Inner projections for two electrons in a one-dimensional trap

Two electrons in ℝ have H = ½(p₁² + p₂² + r₁² + r₂²) + V in oscillator units, with V = 0.5/r at distance r. In effective atomic units that is ω = 4. E is the lowest level with odd relative parity (a triplet) and an unexcited centre of mass.

Bounds are rounded outwards (lower ones down, upper ones up). Gaps come from the printed numbers.

Write the state as f(r) times the free r exp(−r²/4). On f, H = 2 + K + V, and means ⟨…⟩ have the weight r² exp(−r²/2). Here Krᵏ = k rᵏ − k(k + 1) rᵏ⁻², so Kr = −2/r + r and Kr² = −6 + 2r². Its levels are 0, 2, 4, … ⟨Krᵏ⟩ = 0 and ⟨r⟩ = μ = 2√(2/π) ≈ 1.595769 give ⟨r⁻¹⟩ = (1/2)μ, ⟨r²⟩ = 3, ⟨r³⟩ = 4μ, ⟨r⁴⟩ = 15 and ⟨r⁵⟩ = 24μ.

Schwarz's inequality gives V ≥ |g⟩⟨g|/⟨g²/V⟩ for any g. Choosing g = (K − ε)f makes this weaker repulsion solvable: it lifts as many of K's levels above ε as the quadratic form G = ⟨fg⟩ + ⟨g²/V⟩ has negative directions. Try f = 1 + (1/4)r, with Kf = −(1/2)/r + (1/4)r and 1/V = r/0.5:
⟨f²⟩ = ⟨1 + (1/2)r + (1/16)r²⟩ = 1 + (1/2)μ + 3/16 = 19/16 + (1/2)μ
⟨f Kf⟩ = ⟨−(1/2)/r − 1/8 + (1/4)r + (1/16)r²⟩ = −(1/4)μ − 1/8 + (1/4)μ + 3/16 = 1/16
⟨rf²⟩ = ⟨r + (1/2)r² + (1/16)r³⟩ = μ + 3/2 + (1/4)μ = 3/2 + (5/4)μ
⟨rf Kf⟩ = ⟨−1/2 − (1/8)r + (1/4)r² + (1/16)r³⟩ = −1/2 − (1/8)μ + 3/4 + (1/4)μ = 1/4 + (1/8)μ
⟨r(Kf)²⟩ = ⟨(1/4)/r − (1/4)r + (1/16)r³⟩ = (1/8)μ − (1/4)μ + (1/4)μ = (1/8)μ.
So G ≈ 0.46144 − 3.7833ε + 6.9894ε², negative from 0.186 to 0.356. Hence E − 2 ≥ 0.355. This f has the exact cusp, so (K + V)f = 1/8 + (1/4)r, with mean 0.38346 and variance 0.00551. Temple's bound with the free level 2 is 0.380.

At ε = 0.38, one level must be lifted:
f = 1 + 0.21r − 0.015r²
g = −0.42/r − 0.29 + 0.1302r − 0.0243r²
⟨fg⟩ ≈ ⟨−0.42/r − 0.3782 + 0.0756r + 0.007392r² − 0.007056r³ + 0.0003645r⁴⟩ ≈ −0.61007
⟨g²/V⟩ ≈ ⟨0.3528/r + 0.4872 − 0.050536r − 0.11021r² + 0.062092r³ − 0.012655r⁴ + 0.001181r⁵⟩ ≈ 0.60916.
G ≈ −0.00091 < 0, so E − 2 ≥ 0.38. Bazley's projection on 1, 2, 4, 8 and 16 of K's eigenfunctions gives 0.313, 0.347, 0.364, 0.3729 and 0.3769.

Building f from the first n of 1, r, r², …, with Rayleigh–Ritz in the same, encloses E − 2. Gaps are relative to V's shift of this level, about 0.381.
n | lower | upper | gap | time
2 | 0.3777 | 0.3811 | 0.89% | 8 ms
3 | 0.38059 | 0.38082 | 0.060% | 9 ms
4 | 0.380787 | 0.380806 | 0.0050% | 10 ms
6 | 0.38080460 | 0.38080476 | 4.2×10⁻⁵% | 20 ms
8 | 0.3808047534 | 0.3808047551 | 4.5×10⁻⁷% | 30 ms
So 2.3808047534 ≤ E ≤ 2.3808047551.